Lattice gas on the triangular bilayer, with V₁, V₁′, V₂, V₃ and V₄′

The infinite triangular bilayer consists of the integer points (x, y, z) with z = 0 or 1, with metric R² = x² + xy + y² + z². Each site has an occupation n = 0 or 1, and H = Σ V nᵢnⱼ, counting each pair once, with couplings labelled by symmetry class.

class | R² | example | pairs per site
1 | 1 | (0,0,0) to (1,0,0), Δz = 0 | 3
1′ | 1 | (0,0,0) to (0,0,1), Δz = ±1 | 1/2
2 | 2 | (0,0,0) to (1,0,1) | 3
3 | 3 | (0,0,0) to (1,1,0) | 3
4′ | 4 | (0,0,0) to (1,1,1), Δz = ±1 | 3

Bound the least energy per site E₀ at each density θ from 0 to 1/2, for (V₁, V₁′, V₂, V₃, V₄′) = (20, 10, 4, −2, 1), (12, −5, 3, −4, 1) and (6, 5, 3, 5, 2).

With spatial averages θ = ⟨n⟩ and P = ⟨nᵢnⱼ⟩, the energy per site is E = 3V₁P₁ + (1/2)V₁′P₁′ + 3V₂P₂ + 3V₃P₃ + 3V₄′P₄′. An inequality that holds in every state of a small cluster can be averaged over all the cluster's symmetry images. That makes it a linear constraint on these moments in any configuration, periodic or not. Below, a, b, c, … are the values on a cluster's sites, in order, and brackets give the classes of their pairs. Coexisting domains of two structures attain the chord between their points (θ, E). Kanamori's method proves a chord to be E₀ by writing E minus the chord as a sum of nonnegative terms.

For (20, 10, 4, −2, 1), E = 60P₁ + 5P₁′ + 12P₂ − 6P₃ + 3P₄′. A search of periodic cells suggests these structures, with moments (θ, P₁, P₁′, P₂, P₃, P₄′):
I: the empty lattice; (0, 0, 0, 0, 0, 0); E = 0
II: particles only at (0,0,0), with periods (1,1,0), (−1,2,0) (6-site cell); (1/6, 0, 0, 0, 1/6, 0); E = −1
III: particles only where x − y + z ≡ 0 mod 3 (6-site cell); (1/3, 0, 0, 1/6, 1/3, 0); E = 0
IV: particles only at (0,0,0), (0,1,0), (1,0,1), with periods (1,1,0), (−1,2,0) (6-site cell); (1/2, 1/6, 0, 1/3, 1/2, 0); E = 11

On the pair a (0,0,0), b (1,1,0) [in class 3], L₁ = ⟨b(1−a)⟩ = θ − P₃ ≥ 0.
Chord I–II is exact, as E + 6θ = 6L₁ + 60P₁ + 5P₁′ + 12P₂ + 3P₄′ ≥ 0.
On the right triangle a (0,0,0), b (1,1,0), c (0,0,1) [ac in class 1′; ab in 3; bc in 4′], the integer N = b+c−a has ⟨N⟩ = θ and ⟨N²⟩ = 3θ − 2P₁′ − 2P₃ + 2P₄′, so N(N−1) ≥ 0 gives L₂ = θ − P₁′ − P₃ + P₄′ ≥ 0.
On a (0,0,0), b (1,0,0), c (0,1,0), d (0,0,1), e (1,0,1), f (0,1,1) [ab, ac, bc, de, df, ef in 1; ad, be, cf in 1′; ae, af, bd, bf, cd, ce in 2], N = a+b+c+d+e+f has ⟨N⟩ = 6θ and ⟨N²⟩ = 6θ + 12P₁ + 6P₁′ + 12P₂, so (N−1)(N−2) ≥ 0 gives L₃ = 1 − 6θ + 6P₁ + 3P₁′ + 6P₂ ≥ 0.
Chord II–III is exact, as E − (6θ − 2) = 5L₁ + L₂ + 2L₃ + 48P₁ + 2P₄′ ≥ 0.
On (0,0,0), (1,0,0), (0,1,0) [all pairs in class 1], (a+b+c−1)(a+b+c−2) ≥ 0 gives L₄ = 1 − 3θ + 3P₁ ≥ 0.
On the sites of L₃, N = a+b+c+d+e+f has ⟨N⟩ = 6θ and ⟨N²⟩ = 6θ + 12P₁ + 6P₁′ + 12P₂, so (N−2)(N−3) ≥ 0 gives L₅ = 1 − 4θ + 2P₁ + P₁′ + 2P₂ ≥ 0.
Chord III–IV is exact, as E − (66θ − 22) = 5L₁ + L₂ + 16L₄ + 6L₅ + 2P₄′ ≥ 0.

So at chemical potential μ the ground state has θ = 1/6 for −6 < μ < 6 and θ = 1/3 for 6 < μ < 66. A linear program at fixed θ also bounds E₀, starting from the range that the one-site moment leaves each term alone (Fréchet's inequalities). The table gives its bound at the θ of II, III and IV as larger clusters are admitted, and the worst gap there, relative to the 74/9 by which III beats a random arrangement with the same θ, which has E = 74/9.

θ | 1/6 | 1/3 | 1/2 | gap
each term alone (Fréchet) | −1 | −2 | −3 | 170%
plus L on ≤ 3 sites | −1 | −2 | 7 | 49%
plus L on ≤ 6 sites | −1 | 0 | 11 | 0

For (12, −5, 3, −4, 1), E = 36P₁ − (5/2)P₁′ + 9P₂ − 12P₃ + 3P₄′. The candidates are:
I: θ = 0, E = 0
II: θ = 1/6, E = −2
V: particles only where x − y ≡ 0 mod 3 (6-site cell); (1/3, 0, 1/3, 0, 1/3, 1/3); E = −23/6
VI: particles only at (0,0,0), (1,0,0), (0,0,1), with periods (1,1,0), (−1,2,0) (6-site cell); (1/2, 1/6, 1/3, 1/6, 1/2, 1/3); E = 5/3

Chord I–II is exact, as E + 12θ = (19/2)L₁ + (5/2)L₂ + 36P₁ + 9P₂ + (1/2)P₄′ ≥ 0.
Chord II–V is exact, as E − (−11θ − 1/6) = 9L₁ + 3L₂ + (1/6)L₃ + 35P₁ + 8P₂ ≥ 0.
On (0,0,0), (0,1,0), (1,0,1) [ab in 1; ac, bc in 2], (a+b+c−1)(a+b+c−2) ≥ 0 gives L₆ = 1 − 3θ + P₁ + 2P₂ ≥ 0.
Chord V–VI is exact, as E − (33θ − 89/6) = 9L₁ + 3L₂ + (31/3)L₄ + (1/2)L₅ + 4L₆ ≥ 0.
So θ = 1/6 for −12 < μ < −11 and θ = 1/3 for −11 < μ < 33. At θ = 1/3 the linear program's bound, with Fréchet's inequalities always kept, drops from −23/6 to −29/6 without L₂. No other single L matters there.

For (6, 5, 3, 5, 2), E = 18P₁ + (5/2)P₁′ + 9P₂ + 15P₃ + 6P₄′. The candidates are:
I: θ = 0, E = 0
VII: particles only at (0,0,0), with periods (2,0,0), (0,2,0) (8-site cell); (1/8, 0, 0, 0, 0, 0); E = 0
VIII: particles only at (0,0,0), (0,0,1), with periods (2,0,0), (0,2,0) (8-site cell); (1/4, 0, 1/4, 0, 0, 0); E = 5/8
IX: particles only at (0,0,0), (0,0,1), (1,1,1), with periods (2,0,0), (0,2,0) (8-site cell); (3/8, 1/12, 1/4, 1/12, 1/12, 1/12); E = 37/8
X: particles only where y ≡ 0 mod 2 (4-site cell); (1/2, 1/6, 1/2, 1/6, 1/6, 1/6); E = 37/4

Chord I–VII is exact, as E = 18P₁ + (5/2)P₁′ + 9P₂ + 15P₃ + 6P₄′ ≥ 0.
On a (1,−1,0), b (−1,0,0), c (0,0,0), d (0,1,0), e (1,−1,1), f (−1,0,1), g (0,0,1), k (0,1,1) [ac, bc, cd, eg, fg, gk in 1; ae, bf, cg, dk in 1′; ag, bg, ce, cf, ck, dg in 2; ab, ad, bd, ef, ek, fk in 3; af, ak, be, bk, de, df in 4′], N = a+b+c+d+e+f+g+k has ⟨N⟩ = 8θ and ⟨N²⟩ = 8θ + 12P₁ + 8P₁′ + 12P₂ + 12P₃ + 12P₄′, so (N−1)(N−2) ≥ 0 gives L₇ = 1 − 8θ + 6P₁ + 4P₁′ + 6P₂ + 6P₃ + 6P₄′ ≥ 0.
Chord VII–VIII is exact, as E − (5θ − 5/8) = (5/8)L₇ + (57/4)P₁ + (21/4)P₂ + (45/4)P₃ + (9/4)P₄′ ≥ 0.
On the tetrahedron a (1,−1,0), b (−1,0,0), c (0,1,0), d (0,0,1) [ad, bd, cd in 2; ab, ac, bc in 3], N = a+b+c+d has ⟨N⟩ = 4θ and ⟨N²⟩ = 4θ + 6P₂ + 6P₃, so (N−1)(N−2) ≥ 0 gives L₈ = 1 − 4θ + 3P₂ + 3P₃ ≥ 0.
On the tetrahedron a (−1,0,0), b (0,0,0), c (0,1,0), d (1,−1,1) [ab, bc in 1; bd in 2; ac in 3; ad, cd in 4′], N = a+b+c+d has ⟨N⟩ = 4θ and ⟨N²⟩ = 4θ + 4P₁ + 2P₂ + 2P₃ + 4P₄′, so (N−1)(N−2) ≥ 0 gives L₉ = 1 − 4θ + 2P₁ + P₂ + P₃ + 2P₄′ ≥ 0.
On the centred triangle a (1,−1,0), b (−1,0,0), c (0,0,0), d (0,1,0) [ac, bc, cd in 1; ab, ad, bd in 3], N = a+b+c+d has ⟨N⟩ = 4θ and ⟨N²⟩ = 4θ + 6P₁ + 6P₃, so (N−1)(N−2) ≥ 0 gives L₁₀ = 1 − 4θ + 3P₁ + 3P₃ ≥ 0.
On the tetrahedron a (0,0,0), b (1,0,0), c (0,1,0), d (1,1,1) [ab, ac, bc in 1; bd, cd in 2; ad in 4′], N = a+b+c+d has ⟨N⟩ = 4θ and ⟨N²⟩ = 4θ + 6P₁ + 4P₂ + 2P₄′, so (N−1)(N−2) ≥ 0 gives L₁₁ = 1 − 4θ + 3P₁ + 2P₂ + P₄′ ≥ 0.
On the sites of L₇, N = a+b+c+d+e+f+g+k has ⟨N⟩ = 8θ and ⟨N²⟩ = 8θ + 12P₁ + 8P₁′ + 12P₂ + 12P₃ + 12P₄′, so (N−2)(N−3) ≥ 0 gives L₁₂ = 3 − 16θ + 6P₁ + 4P₁′ + 6P₂ + 6P₃ + 6P₄′ ≥ 0.
Chord VIII–IX is exact, as E − (32θ − 59/8) = (5/8)L₈ + (3/8)L₉ + 3L₁₀ + (3/2)L₁₁ + (5/8)L₁₂ ≥ 0.
On the sites of L₇, N = a+b+c+d+e+f+g+k has ⟨N⟩ = 8θ and ⟨N²⟩ = 8θ + 12P₁ + 8P₁′ + 12P₂ + 12P₃ + 12P₄′, so (N−3)(N−4) ≥ 0 gives L₁₃ = 3 − 12θ + 3P₁ + 2P₁′ + 3P₂ + 3P₃ + 3P₄′ ≥ 0.
Chord IX–X is exact, as E − (37θ − 37/4) = (5/8)L₈ + (3/8)L₉ + 3L₁₀ + (3/2)L₁₁ + (5/4)L₁₃ ≥ 0.
So θ = 1/8 for 0 < μ < 5, θ = 1/4 for 5 < μ < 32 and θ = 3/8 for 32 < μ < 37. At θ = 1/2 the linear program's bound drops from 37/4 to 33/4 without L₁₀ and 35/4 without L₁₃. No other single L matters there.

The searches whose results were kept took 0.07 s, with candidate clusters and inequalities already listed.